16 s and d bosons between the U(5), O(6) and SU(3) limits: the lowest L = 4 level

In the interacting boson model of a nucleus, 16 bosons occupy one s and five d states. With n_d the number of d bosons, d̃_m = (−1)^m d_(−m) and T_k = [d† × d̃] coupled to rank k,
H = 80 n_d − Q·Q, Q = d†s + s†d̃ − 0.8 (√7/2) T₂,
in units of the quadrupole strength. Bound E, the lowest energy with angular momentum L = 4.

After allowing for any numerical error, bounds are rounded outwards (lower ones down, upper ones up), and gaps come from the printed numbers. In the pair matrices, diagonal elements are rounded down, and the others away from zero.

Q = 0.2 Q′ + 0.8 Q″ mixes generators of O(6) and SU(3), so Q·Q = 0.2 Q′·Q′ + 0.8 Q″·Q″ − 0.28 T₂·T₂. In the labels σ of O(6) and τ of O(5), Q′·Q′ = σ(σ + 4) − τ(τ + 3), while Q″·Q″ = C/2 − 3L(L + 1)/8 with the SU(3) Casimir C = λ² + μ² + λμ + 3λ + 3μ, and T₂·T₂ = [4n_d(n_d + 5) − 4τ(τ + 3) + L(L + 1)]/14. So at L = 4, H = f − 0.2 σ(σ + 4) − 0.4 C, with f = 80.4 n_d + 0.08 n_d² + 0.12 τ(τ + 3) + 6.4, and E is at least the sum of the parts' minima. This L allows τ = 2, 3, 4, 5, 6, … with n_d = τ, τ + 2, …, and f is least at n_d = 2, τ = 2. With σ ≤ 16 and C ≤ 32·35 (at λ = 32, μ = 0), E ≥ 168.72 − 64 − 448 ≥ −343.28. The first two parts both conserve τ, and together are tridiagonal in n_d, since σ(σ + 4) = 16·20 − P†P with P = d̃·d̃ − s². At τ = 2 the diagonal is (141.12, 296.48, 455.68, 618.72, 785.6, 956.32, 1130.88, 1309.28) and the off-diagonal −0.2·(√3276, √5808, √7020, √6720, √5100, √2736, √588), with no eigenvalue below 140.27. Next, τ = 3 has none below 216.80, τ = 4 none below 294.17 and τ = 5 none below 372.38, nor do the remaining τ. So E ≥ 140.27 − 448 ≥ −307.73.

H is also a sum over 120 pairs, once one-body terms are shared among 15 partners. On the pair states (s², d²) of spin 0, (sd, d²) of spin 2 and d² of spin 4, the pair Hamiltonian, rounded so that its lowest eigenvalues can only fall, is [−0.6667, −4.4722; −4.4722, 8.144], [2.8586, 2.9934; 2.9934, 10.864] and 9.744, with lowest eigenvalues ≥ −2.539, 1.863 and 9.744. So E ≥ 120·(−2.539) ≥ −304.68. Fixing ⟨L·L⟩ = 20 gives −154.62. That optimum is no state, since its unrounded moments give ⟨|d†s − s†d̃|²⟩ ≈ −108 and ⟨T₃·T₃⟩ ≈ −7.2.

Squares of one-body operators can't be negative, so they can be subtracted from H first, as can any multiple of L·L − 20, which vanishes in this sector. The best choice, rounded, is O₁†·O₁ + 1.147 (L·L − 20), with O₁ = −0.48 d†s + 1.58 s†d̃ + 0.39 (√7/2) T₂. The pair matrices become [−0.6291, −1.0805; −1.0805, 20.2808], [−0.3968, 2.1908; 2.1908, 16.7652] and −0.6789, with lowest eigenvalues ≥ −0.6848, −0.6721 and −0.6789. So E ≥ 120·(−0.6848) ≥ −82.18. Unrounded, the bound is −82.07. Reoptimized, it falls to −122.72 without the squares of rank 2, while any other one kind can be left out to these digits.

The lowest L = 4 states of the three symmetry limits, and diagonalization (813 states), give upper bounds. The relaxations' moments are uncertified.
source | bound on E | ⟨n_d⟩ | ⟨n_d²⟩ | ⟨Q·Q⟩
U(5) vibrator | ≤ 29.13 | 2.00 | 4.00 | 130.88
O(6) γ-soft rotor | ≤ 249.45 | 7.35 | 58.20 | 338.79
SU(3) rotor | ≤ 351.08 | 10.43 | 112.46 | 483.34
diagonalization | ≤ −12.35 | 2.82 | 9.33 | 237.80
with squares (40 ms) | ≥ −82.07 | 0.85 | 6.44 | 150.46
pairs and L·L (20 ms) | ≥ −154.62 | 1.45 | 23.28 | 271.01
So −82.07 ≤ E ≤ −12.35, with the lower bound from the unrounded squares, which aren't printed. Relative to the quadrupole energy 237.80, the gaps are 139% for the separate Casimirs, 124% for the tridiagonal bound, 60% for pairs with ⟨L·L⟩ fixed and 29% with squares. Those last two fix only the mean of L·L, and mixing 5/264 of the true L = 32 level into the L = 0 one meets that at the energy (5/264)·1169.28 + (259/264)·(−103.84) ≈ −79.73, which no positivity condition could exclude.

Two lower bounds and the upper bound, for even L up to 8:
L | tridiagonal | with squares | E ≤
0 | −464.64 | −104.66 | −103.84
2 | −387.89 | −97.99 | −60.11
4 | −307.73 | −82.07 | −12.35
6 | −224.16 | −56.64 | 40.60
8 | −137.19 | −21.69 | 98.88
E(2) − E(0) lies between 5.85 and 44.55, and the ratio [E(4) − E(0)]/[E(2) − E(0)] between 0.49 and 15.64.